A strict-correlation bound on the ground state of four electrons hopping on 9 sites of a square lattice

A finite lattice model has four spin-½ electrons, at most two per site. The sites are A (0,0), B (0,1), C (1,1), D (2,1), E (1,2), F (2,2), G (1,3), H (2,3), J (3,3):

  A
  B C D
    E F
    G H J

The softened Coulomb pair energy 120/√(r² + 1) is rounded to w = 85, 69, 54, 49, 40, 36, 32, 28 at squared distances r² = 1, 2, 4, 5, 8, 10, 13, 18. A pair on one site has w = 120. A uniform field, adding 4 per unit of the first coordinate, gives the rounded site energies v = A 0, B 0, C 4, D 8, E 4, F 8, G 4, H 8, J 12. With n_i counting the particles on site i, the Hamiltonian is Ĥ = T + Σ v_i n_i + W, where W is the total repulsion and T hops with amplitude −t = −8 along the bonds AB, BC, CD, CE, DF, EF, EG, FH, GH, HJ. E₀ is its lowest eigenvalue.

Bounds are rounded outwards (lower ones down, upper ones up). Gaps come from the printed numbers.

The pair energies are
    A   B   C   D   E   F   G   H   J
A 120  85  69  49  49  40  36  32  28
B     120  85  54  69  49  49  40  32
C         120  85  85  69  54  49  40
D             120  69  85  49  54  49
E                 120  85  85  69  49
F                     120  69  85  69
G                         120  85  54
H                             120  85
J                                 120

Upper bounds. Without hopping, the best configuration (list of occupied sites) is ADGJ, with repulsion 49 + 36 + 28 + 49 + 49 + 54 = 265 and site energy 24, so E₀ ≤ 289. A trial vector from diagonalizing 1296 states of least |S_z| gives E₀ ≤ 273.36, with ⟨n⟩ = A 0.93, B 0.17, C 0.24, D 0.61, E 0.08, F 0.05, G 0.86, H 0.12, J 0.95 (rounding makes them total 4.01). Gaps are relative to the 15.64 that hopping gains.

Lower bounds. For any potential u, Ĥ = (T + Σ (v_i + u_i) n_i) + (W − Σ u_i n_i). The first part describes free fermions, and is at least the sum of its lowest filled levels, which are rounded down here. The second is classical, and is at least its minimum over the 414 configurations.
1. Take u = 0. The filled levels sum to −2·15.01 − 2·9.51 = −49.04. The classical minimum is 265, at ADGJ. So E₀ ≥ 215.96 (gap 367%).
2. Take u = −v, which leaves bare hopping. The filled levels sum to −2·20.28 − 2·12.53 = −65.62. The classical minimum is 265 + 24 = 289, at ADGJ. So E₀ ≥ 223.38 (gap 320%).
3. Take the mean field of the trial occupations, Σ_{j≠i} w_ij ⟨n_j⟩ + 60⟨n_i⟩, rounded and shifted: u = (0, 44, 61, 33, 73, 75, 24, 68, 8). The filled levels sum to −2·1.45 + 2·18.66 = 34.42. The classical minimum is 377 − 248 = 129, at BCFH. So E₀ ≥ 163.42 (gap 703%).
4. Maximize over u, which is Kohn–Sham theory with the strictly correlated functional, and round: u = (14, 29, 26, 10, 39, 29, 11, 29, 0). The filled levels sum to 2·6.65 + 2·9.27 = 31.84. The classical minimum is 312 − 82 = 230, at ABEJ (tied with ABFH, ABGJ, ABHJ, ACGJ, ADEH, ADEJ, ADGJ and AEHJ). So E₀ ≥ 261.84 (gap 74%).

Before u is rounded, mixtures of the free ground states and of the classical minima share one density, A 1.00, B 0.34, C 0.26, D 0.39, E 0.10, F 0.12, G 0.64, H 0.28, J 0.88 (uncertified; rounding makes them total 4.01). The determinant of the filled levels is itself a trial state, with energy at most 312.8, which is worse than not hopping at all. The gap of 11.52 has two sources: the trial vector lies 7.95 above step 4's sum of levels and 3.57 above its classical minimum. Eight of the vector's likeliest configurations are
configuration | repulsion W | Σu | W − Σu above its minimum | probability
ADGJ | 49 + 36 + 28 + 49 + 49 + 54 = 265 | 35 | 0 | 0.455
ACGJ | 69 + 36 + 28 + 54 + 40 + 54 = 281 | 51 | 0 | 0.184
ABGJ | 85 + 36 + 28 + 49 + 32 + 54 = 284 | 54 | 0 | 0.061
BDGJ | 54 + 49 + 32 + 49 + 49 + 54 = 287 | 50 | 7 | 0.047
ADEJ | 49 + 49 + 28 + 69 + 49 + 49 = 293 | 63 | 0 | 0.034
AFGJ | 40 + 36 + 28 + 69 + 69 + 54 = 296 | 54 | 12 | 0.029
ADHJ | 49 + 32 + 28 + 54 + 49 + 85 = 297 | 53 | 14 | 0.026
ADGH | 49 + 36 + 32 + 49 + 54 + 85 = 305 | 64 | 11 | 0.025

Changing the hopping, with u optimized anew and each gap relative to that hopping's gain:
t | E₀ ≥, with u = 0 | E₀ ≥, best u | E₀ ≤ | gap
2 | 260.6 | 287.12 | 288.00 | 88%
5 | 239.1 | 277.28 | 282.76 | 88%
8 | 215.9 | 261.84 | 273.36 | 74%
15 | 160.1 | 215.96 | 238.63 | 45%
50 | −125.3 | −49.37 | −16.25 | 11%
200 | −1354.7 | −1268.05 | −1228.59 | 2.6%